Conserved strings in an Ising model with transverse fields on some sites on a square pyramid

Each site has a spin ½ with Pauli matrices X, Y, Z, and a string is a product of these. Find the lowest eigenvalue E₀, and the next, of
  (a) H = −2Z₁Z₂ − 2Z₁Z₄ − 2Z₁Z₅ − 2Z₂Z₃ − 2Z₂Z₅ − 2Z₃Z₄ − 2Z₃Z₅ − 2Z₄Z₅ − X₅
  (b) H = −2Z₁Z₂ − 2Z₁Z₄ − 2Z₁Z₅ − 2Z₂Z₃ − 2Z₂Z₅ − 2Z₃Z₄ − 2Z₃Z₅ − 2Z₄Z₅ − 2X₁ − X₃
  (c) H = −4Z₁Z₂ − 4Z₁Z₄ − 2Z₁Z₅ − 2Z₂Z₃ − 2Z₂Z₅ − 4Z₃Z₄ − 2Z₃Z₅ − 2Z₄Z₅ − X₃

Lower bounds are rounded down. Percentages come from the rounded numbers as printed.

(a) A sum Σ aP of mutually anticommuting strings squares to Σ a², so it is at least −√(Σ a²). Splitting the terms into such groups,
  −X₅ − 2Z₁Z₅ ≥ −√(1 + 4) = −√5
  −2Z₁Z₂ − 2Z₂Z₃ − 2Z₁Z₄ − 2Z₃Z₄ − 2Z₂Z₅ − 2Z₃Z₅ − 2Z₄Z₅ ≥ −14 (term by term)
and E₀ ≥ −14 − √5 ≥ −16.2361.

The independent strings q₁ = Z₁Z₂, q₂ = Z₁Z₃ and q₃ = Z₁Z₄ commute with each other and with every term, so each can be set to ±1. Since Z₂Z₅ = q₁·Z₁Z₅, Z₃Z₅ = q₂·Z₁Z₅, Z₄Z₅ = q₃·Z₁Z₅, Z₁Z₂ = q₁, Z₁Z₄ = q₃, Z₂Z₃ = q₁q₂, Z₃Z₄ = q₂q₃,
  H = −2q₁ − 2q₃ − 2q₁q₂ − 2q₂q₃ + (−2 − 2q₁ − 2q₂ − 2q₃)Z₁Z₅ − X₅.
Here Z₁Z₅ and X₅ anticommute. In a sector their sum is traceless, and gives a square root with either sign.

Each row is a sector. Its lowest level is the constant, if any, minus the length of each vector of coefficients.
q₁ q₂ q₃ | constant | coefficients of Z₁Z₅, X₅ | lowest level
+ + + | −8 | (−8, −1) | −8 − √65 ≈ −16.062
+ + − | 0 | (−4, −1) | −√17 ≈ −4.123
+ − + | 0 | (−4, −1) | −√17 ≈ −4.123
+ − − | 0 | (0, −1) | −1
− + + | 0 | (−4, −1) | −√17 ≈ −4.123
− + − | 8 | (0, −1) | 7
− − + | 0 | (0, −1) | −1
− − − | 0 | (4, −1) | −√17 ≈ −4.123

Each choice of the q's and of the roots' signs holds two states. So E₀ = −8 − √65 ≈ −16.0623, with two states. The next level is −√17, and the gap is 8 − √17 + √65 ≈ 11.9392. The first bound was 1.1% too low.

(b) Grouping the terms,
  −2X₁ − 2Z₁Z₂ ≥ −√(4 + 4) = −2√2
  −X₃ − 2Z₂Z₃ ≥ −√(1 + 4) = −√5
  −2Z₁Z₄ − 2Z₃Z₄ − 2Z₁Z₅ − 2Z₂Z₅ − 2Z₃Z₅ − 2Z₄Z₅ ≥ −12 (term by term)
and E₀ ≥ −12 − 2√2 − √5 ≥ −17.0645.

The independent strings q₁ = Z₂Z₄ and q₂ = Z₂Z₅ commute with each other and with every term, so each can be set to ±1. Since Z₁Z₄ = q₁·Z₁Z₂, Z₁Z₅ = q₂·Z₁Z₂, Z₃Z₄ = q₁·Z₂Z₃, Z₃Z₅ = q₂·Z₂Z₃, Z₂Z₅ = q₂, Z₄Z₅ = q₁q₂,
  H = −2q₂ − 2q₁q₂ + (−2 − 2q₁ − 2q₂)Z₁Z₂ − 2X₁ + (−2 − 2q₁ − 2q₂)Z₂Z₃ − X₃.
Here Z₁Z₂ and X₁ anticommute, and Z₂Z₃ and X₃ anticommute, while the two groups commute. In a sector both groups and their product are traceless, so each gives a square root with either sign.

q₁ q₂ | constant | coefficients of Z₁Z₂, X₁ | coefficients of Z₂Z₃, X₃ | lowest level
+ + | −4 | (−6, −2) | (−6, −1) | −4 − 2√10 − √37 ≈ −16.407
+ − | 4 | (−2, −2) | (−2, −1) | 4 − 2√2 − √5 ≈ −1.064
− + | 0 | (−2, −2) | (−2, −1) | −2√2 − √5 ≈ −5.064
− − | 0 | (2, −2) | (2, −1) | −2√2 − √5 ≈ −5.064

Each choice of the q's and of the roots' signs holds two states. So E₀ = −4 − 2√10 − √37 ≈ −16.4073, with two states. The next level is −2√2 − √5, and the gap is 4 − 2√2 − √5 + 2√10 + √37 ≈ 11.3428. The first bound was 4.0% too low.

(c) Grouping the terms,
  −X₃ − 4Z₃Z₄ ≥ −√(1 + 16) = −√17
  −4Z₁Z₂ − 2Z₂Z₃ − 4Z₁Z₄ − 2Z₁Z₅ − 2Z₂Z₅ − 2Z₃Z₅ − 2Z₄Z₅ ≥ −18 (term by term)
and E₀ ≥ −18 − √17 ≥ −22.1232.

The independent strings q₁ = Z₁Z₂, q₂ = Z₁Z₄ and q₃ = Z₁Z₅ commute with each other and with every term, so each can be set to ±1. Since Z₃Z₄ = q₁q₂·Z₂Z₃, Z₃Z₅ = q₁q₃·Z₂Z₃, Z₁Z₂ = q₁, Z₁Z₄ = q₂, Z₁Z₅ = q₃, Z₂Z₅ = q₁q₃, Z₄Z₅ = q₂q₃,
  H = −4q₁ − 4q₂ − 2q₃ − 2q₁q₃ − 2q₂q₃ + (−2 − 4q₁q₂ − 2q₁q₃)Z₂Z₃ − X₃.
Here Z₂Z₃ and X₃ anticommute. In a sector their sum is traceless, and gives a square root with either sign.

q₁ q₂ q₃ | constant | coefficients of Z₂Z₃, X₃ | lowest level
+ + + | −14 | (−8, −1) | −14 − √65 ≈ −22.062
+ + − | −2 | (−4, −1) | −2 − √17 ≈ −6.123
+ − + | −2 | (0, −1) | −3
+ − − | 2 | (4, −1) | 2 − √17 ≈ −2.123
− + + | −2 | (4, −1) | −2 − √17 ≈ −6.123
− + − | 2 | (0, −1) | 1
− − + | 10 | (−4, −1) | 10 − √17 ≈ 5.877
− − − | 6 | (−8, −1) | 6 − √65 ≈ −2.062

Each choice of the q's and of the roots' signs holds two states. So E₀ = −14 − √65 ≈ −22.0623, with two states. The next level is −2 − √17, and the gap is 12 − √17 + √65 ≈ 15.9392. The first bound was 0.28% too low.